Local-energy lower bounds in the S sector of (π⁻, μ⁻, t)

Particle 1 is a pion of mass 1.321, 2 is a muon of mass 1, and 3 is a triton of mass 26.58, idealized as nonrelativistic point charges in continuous space. With ħ, e and the muon's mass set to 1,
H = p₁²/2.642 + p₂²/2 + p₃²/53.16 − 1/r₁ − 1/r₂ + 1/r₁₂,
where r₁ and r₂ are measured from particle 3 and p₃ = −p₁ − p₂.
The S sector has L = 0 and even parity. Its continuum starts at E∞ = −0.62922798…, the 1s energy of (π⁻, t), whose reduced mass is about 1.258. Bound the bottom E₁ of its spectrum from below without knowing any higher level, with gaps relative to |E∞|.

Bounds are rounded outwards (lower ones down, upper ones up). Gaps come from the printed numbers, as does the final percentage, which is rounded up.

Barta's inequality. Take φ = exp(−S), which needn't be normalizable. Writing ψ = φf gives ⟨H⟩ = ∫ |φ|² Σᵢ|∇ᵢf|²/(2mᵢ) + ⟨Hφ/φ⟩, so E₁ is at least the infimum of the local energy Hφ/φ = V + Σᵢ(ΔᵢS − |∇ᵢS|²)/(2mᵢ). The poles of the potential V cancel if S's slope in each distance is exactly that pair's reduced mass times its attraction, here 1.2584560 × 1, (1329/1379) × 1 and −(1321/2321) × 1. That gives S₀ ≈ 1.25846r₁ + 0.963742r₂ − 0.569151r₁₂ and, with θᵢ the angle at particle i,
Hφ/φ ≈ −1.396 + 0.542 cos θ₁ + 0.549 cos θ₂ − 0.046 cos θ₃.
This is least on a straight line, since a stationary triangle would need all three cosines' coefficients to share a strict sign. With particle 1, 2 or 3 in the middle it is −1.435, −1.449 or −0.259, so E₁ ≥ −1.45. Dropping the repulsion and p₃² gives −1.1605, which is better. From above, 126 Hylleraas terms reach only −0.629170, so the bound is E₁ ≤ E∞ ≤ −0.62922.

Cubic corrections. Take S = S₀ + P/(ℓ² + r₁² + r₂²) with ℓ = 3, where the cubic P leaves those slopes unchanged wherever two particles meet. Hφ/φ is concave in P, so the best P solves a convex problem. Its terms were dropped one at a time, always the one least missed on a sample of triangles. The table admits them in the reverse order, and gives the best bound so far:
term added | E₁ ≥ | gap/|E∞|
r₁(r₂² − r₁₂²) | −1.45 | 1.3
r₁₂² | −1.437 | 1.3
r₂(r₁² − r₁₂²) | −1.17 | 0.86
r₁³ | −1.141 | 0.81
r₂³ | −0.943 | 0.50
r₁₂³ | −0.928 | 0.47
[r₁r₂(r₁ + r₂ − r₁₂) + r₁₂(r₁² + r₂²)/2] | −0.845 | 0.34
r₂² | −0.827 | 0.31
r₁² | −0.81 | 0.29
r₁₂(r₁² − r₂²) | −0.809 | 0.29
With all the terms, ℓ = 0.6 gives −0.897, ℓ = 1 gives −0.865 and ℓ = 7 gives −0.915.

Certificates. Clearing denominators turns Hφ/φ − E into a polynomial of degree 11, and its Bernstein coefficients are checked to be nonnegative on boxes of size and shape that cover all triangles, however large. With P's coefficients rounded, which can cost a little,
P = 0.77r₁₂² − 0.25r₁(r₂² − r₁₂²) − 0.31r₂(r₁² − r₁₂²) proves E₁ ≥ −1.174;
P = 1.1r₁₂² − 0.43r₁³ − 0.39r₂³ − 0.12r₁(r₂² − r₁₂²) − 0.15r₂(r₁² − r₁₂²) proves E₁ ≥ −0.955;
P = 0.85r₁² + 0.75r₂² + 0.72r₁₂² − 0.82r₁³ − 0.77r₂³ − 0.35r₁₂³ − 0.54r₁(r₂² − r₁₂²) − 0.58r₂(r₁² − r₁₂²) + 0.63[r₁r₂(r₁ + r₂ − r₁₂) + r₁₂(r₁² + r₂²)/2] proves E₁ ≥ −0.814. On a few triangles, the local energy of S₀ compares as follows with that for the last P, whose three parts use the unrounded slopes:
r₁, r₂, r₁₂ | Hφ/φ for S₀ | S's three slopes | V | terms linear in S | quadratic term | Hφ/φ
1, 2, 1 | −1.43 | 1.24, 0.640, −0.276 | −0.50 | 0.83 | −1.00 | −0.67
1, 2, 3 | −0.26 | 1.35, 0.839, −0.185 | −1.17 | 1.28 | −0.73 | −0.62
1, 5, 4 | −1.43 | 1.29, 0.195, 0.0457 | −0.95 | 1.06 | −0.66 | −0.55
1, 5, 6 | −0.26 | 1.39, 0.343, −0.0789 | −1.03 | 1.13 | −0.71 | −0.61
2, 1, 1 | −1.45 | 0.912, 0.947, −0.282 | −0.50 | 0.85 | −0.97 | −0.62
2, 3, 4 | −0.53 | 1.14, 0.563, −0.0312 | −0.58 | 0.43 | −0.64 | −0.79
2, 10, 10 | −0.81 | 1.35, 0.149, 0.0252 | −0.50 | 0.53 | −0.74 | −0.71
5, 2, 4 | −1.10 | 0.450, 0.975, 0.0276 | −0.45 | 0.53 | −0.58 | −0.50

What holds the cubic bound down at ℓ = 3. The dual optimum (uncertified) is a distribution over the triangles where Hφ/φ is least. Each row merges nearby triangles and shows the heaviest:
weight | r₁, r₂, r₁₂
55% | 1.92, 2.56, 3.93
17% | 0.792, 0.792, ≈ 0 (flat)
9% | ≈ 0, 1.94, 1.94 (flat)
8% | infinitely large, as 1.00 : ≈ 0 : 1.00 (flat)
6% | infinitely large, as 1.00 : 1.00 : ≈ 0 (flat)
5% | infinitely large, as ≈ 0 : 1.00 : 1.00 (flat)
< 1% | all others

Higher degrees. Take S = S₀ + P/(ℓ² + r₁² + r₂²)ⁿ, with P of degree 2n + 1 and ℓ from a coarse scan:
n | coefficients | ℓ | E₁ ≥ | gap/|E∞| | seconds
1 | 10 | 3 | −0.809 | 0.29 | 0.8
2 | 40 | 2 | −0.6523 | 0.037 | 4
3 | 98 | 2 | −0.63144 | 0.0035 | 50
So −0.63144 ≤ E₁ ≤ −0.62922. That doesn't decide whether the μ⁻ binds, but any binding is under 0.36% of |E∞|.